Building a superpotential for a Coulomb potential with core polarization, one function at a time

In the continuum in three dimensions, H = −½∇² + V(r) in atomic units, with V(r) = −1/r − 3/(r² + 1)². Bound the lowest level E with ℓ = 2 and with ℓ = 4 by factorizing H. Errors are relative to the binding energy.

Bounds are rounded outwards (lower ones down, upper ones up). Errors come from the printed numbers, unless stated otherwise.

For ℓ = 2 and any φ(r), let A = d/dr − 3/r + φ. On reduced radial functions H = ½A†A + L, where L = V + ½(φ′ + 6φ/r − φ²), so E ≥ inf L (Barta), as A†A ≥ 0. If the solution of Au = 0 has a finite norm and energy, it gives the upper bound ⟨L⟩. Maximizing inf L is a convex problem. Of 27 candidate terms, each step adds the one that does best and can be rounded and proved in interval arithmetic, with near ties going to the shorter formula. A few of the others, picked by rank, are compared with it, using unrounded and uncertified optima. The tables give each step's bounds, L at a few radii, and the time to round and prove the lower bound. Errors are measured from the middle of the node count's interval.

1. Alone, 1/√r leaves an error of 18%. Using 1/(10 + r) instead would make it 1.1 times as large, and using e^(−0.1r) instead would make it 1.6 times as large. With φ = 1/√r, L = 2.75/r^(3/2) − 1.5/r − 3/(1 + r²)² ≥ −0.0671, tightest at r ≈ 7.3. Here u = r³ exp(−2√r).
2. Adding e^(−0.2r) removes 89% of the error. That gain would be 95% as large with r/√(100 + r²), 82% with r e^(−0.02r) and under 1% with 1/r. With φ = 1.35/√r − 0.638e^(−0.2r), L = 3.7125/r^(3/2) − 1.91125/r − 1.914e^(−0.2r)/r + 0.8613e^(−0.2r)/√r + 0.0638e^(−0.2r) − 0.203522e^(−0.4r) − 3/(1 + r²)² ≥ −0.0582, tightest at r ≈ 4.2 and 10. Here u = r³ exp(−2.7√r − 3.19e^(−0.2r)).
3. Adding r e^(−0.02r) removes 74% of the error. That gain would be 99% as large with r/√(2500 + r²), 29% with e^(−0.1r) and under 1% with 1/r. With φ = 1.03/√r − 0.34e^(−0.2r) + 0.00832r e^(−0.02r), φ′ = −0.515/r^(3/2) + 0.068e^(−0.2r) + 0.0001664(50 − r)e^(−0.02r) and L ≥ −0.05739, tightest at r ≈ 5.6 and 13.
4. Adding r e^(−0.5r) removes 49% of the error. That gain would be 88% as large with r/(4 + r²). With φ = 0.9/√r − 0.15e^(−0.2r) + 0.01066r e^(−0.02r) − 0.0597r e^(−0.5r), φ′ = −0.45/r^(3/2) + 0.03e^(−0.2r) + 0.0002132(50 − r)e^(−0.02r) + 0.02985(r − 2)e^(−0.5r) and L ≥ −0.05725, tightest at r ≈ 5.0, 12 and 26.
5. Adding r e^(−0.04r²) removes 76% of the error. That gain would be 48% as large with 1/(2 + r). With φ = 0.906/√r − 0.159e^(−0.2r) + 0.010546r e^(−0.02r) − 0.075r e^(−0.5r) + 0.00306r e^(−0.04r²), φ′ = −0.453/r^(3/2) + 0.0318e^(−0.2r) + 0.00021092(50 − r)e^(−0.02r) + 0.0375(r − 2)e^(−0.5r) + 0.0001224(25 − 2r²)e^(−0.04r²) and L ≥ −0.057139, tightest at r ≈ 4.5, 8.4 and 13.

A validated node count gives −0.057103803 < E < −0.057103802.
step | lower | error | upper | error | L(3) | L(6.2) | L(9.6) | L(14) | L(20) | time
1 | −0.0671 | 18% | −0.0534 | 6.5% | −0.0008 | −0.0657 | −0.0641 | −0.0547 | −0.0443 | 9 ms
2 | −0.0582 | 1.9% | −0.05689 | 0.37% | −0.0561 | −0.0575 | −0.0581 | −0.0569 | −0.0512 | 30 ms
3 | −0.05739 | 0.50% | −0.0570979 | 0.010% | −0.05210 | −0.05734 | −0.05723 | −0.05737 | −0.05658 | 50 ms
4 | −0.05725 | 0.26% | −0.0571013 | 0.0044% | −0.05426 | −0.05714 | −0.05720 | −0.05721 | −0.05716 | 70 ms
5 | −0.057139 | 0.062% | −0.05710306 | 0.0013% | −0.056196 | −0.057108 | −0.057135 | −0.057137 | −0.057113 | 0.2 s

Refitting without one term multiplies the final unrounded error by 120 (1/√r), 8.8 (e^(−0.2r)), 14 (r e^(−0.02r)), 6.6 (r e^(−0.5r)) and 4.0 (r e^(−0.04r²)). At step 5 the dual optimum (uncertified), the lowest-energy distribution that these terms can't rule out, puts probabilities 0.003, 0.134, 0.473, 0.365 and 0.025 at r ≈ 1.41, 4.48, 8.31, 13.5 and 24.1. Its ⟨r⟩ ≈ 10.1 and ⟨V⟩ ≈ −0.119 compare with the true 10.1 and −0.119.

For ℓ = 4, L = V + ½(φ′ + 10φ/r − φ²).

1. Alone, 1/√r leaves an error of 11%. Using 1/(20 + r) instead would make it 1.1 times as large, and using e^(−0.02r) instead would make it 1.7 times as large. With φ = 1/√r, L = 4.75/r^(3/2) − 1.5/r − 3/(1 + r²)² ≥ −0.0222, tightest at r ≈ 23. Here u = r⁵ exp(−2√r).
2. Adding r/√(400 + r²) removes 97% of the error. That gain would be 99% as large with r e^(−0.02r). With φ = 0.453/√r + 0.1403r/√(400 + r²), L = 2.15175/r^(3/2) − 1.1026045/r + 0.77165/√(400 + r²) − 0.0635559√r/√(400 + r²) − 0.009842045r²/(400 + r²) − 3/(1 + r²)² − 0.07015r²/(400 + r²)^(3/2) ≥ −0.020078, tightest at r ≈ 14 and 29. Here u = r⁵ exp(−0.906√r − 0.1403√(400 + r²)).
3. Adding r/√(10000 + r²) removes 56% of the error. That gain would be 88% as large with r/(10000 + r²). With φ = 0.48/√r + 0.12r/√(400 + r²) + 0.0453r/√(10000 + r²), φ′ = −0.24/r^(3/2) + 48/(400 + r²)^(3/2) + 453/(10000 + r²)^(3/2) and L ≥ −0.020043, tightest at r ≈ 17 and 33.

A validated node count gives −0.020015143 < E < −0.020015142.
step | lower | error | upper | error | L(10) | L(19) | L(27) | L(36) | L(50) | time
1 | −0.0222 | 11% | −0.01907 | 4.7% | −0.0001 | −0.0216 | −0.0217 | −0.0197 | −0.0166 | 10 ms
2 | −0.020078 | 0.31% | −0.0200136 | 0.0077% | −0.019585 | −0.020019 | −0.020072 | −0.020013 | −0.019590 | 50 ms
3 | −0.020043 | 0.14% | −0.02001439 | 0.0038% | −0.01878 | −0.020037 | −0.020034 | −0.020040 | −0.019980 | 70 ms

At step 3 the dual optimum (uncertified), the lowest-energy distribution that these terms can't rule out, puts probabilities 0.373 and 0.627 at r ≈ 17.5 and 33.2. Its ⟨r⟩ ≈ 27.3 and ⟨V⟩ ≈ −0.0402 compare with the true 27.5 and −0.0401.

These factorizations alone put the excitation energy between 0.037060 and 0.037125.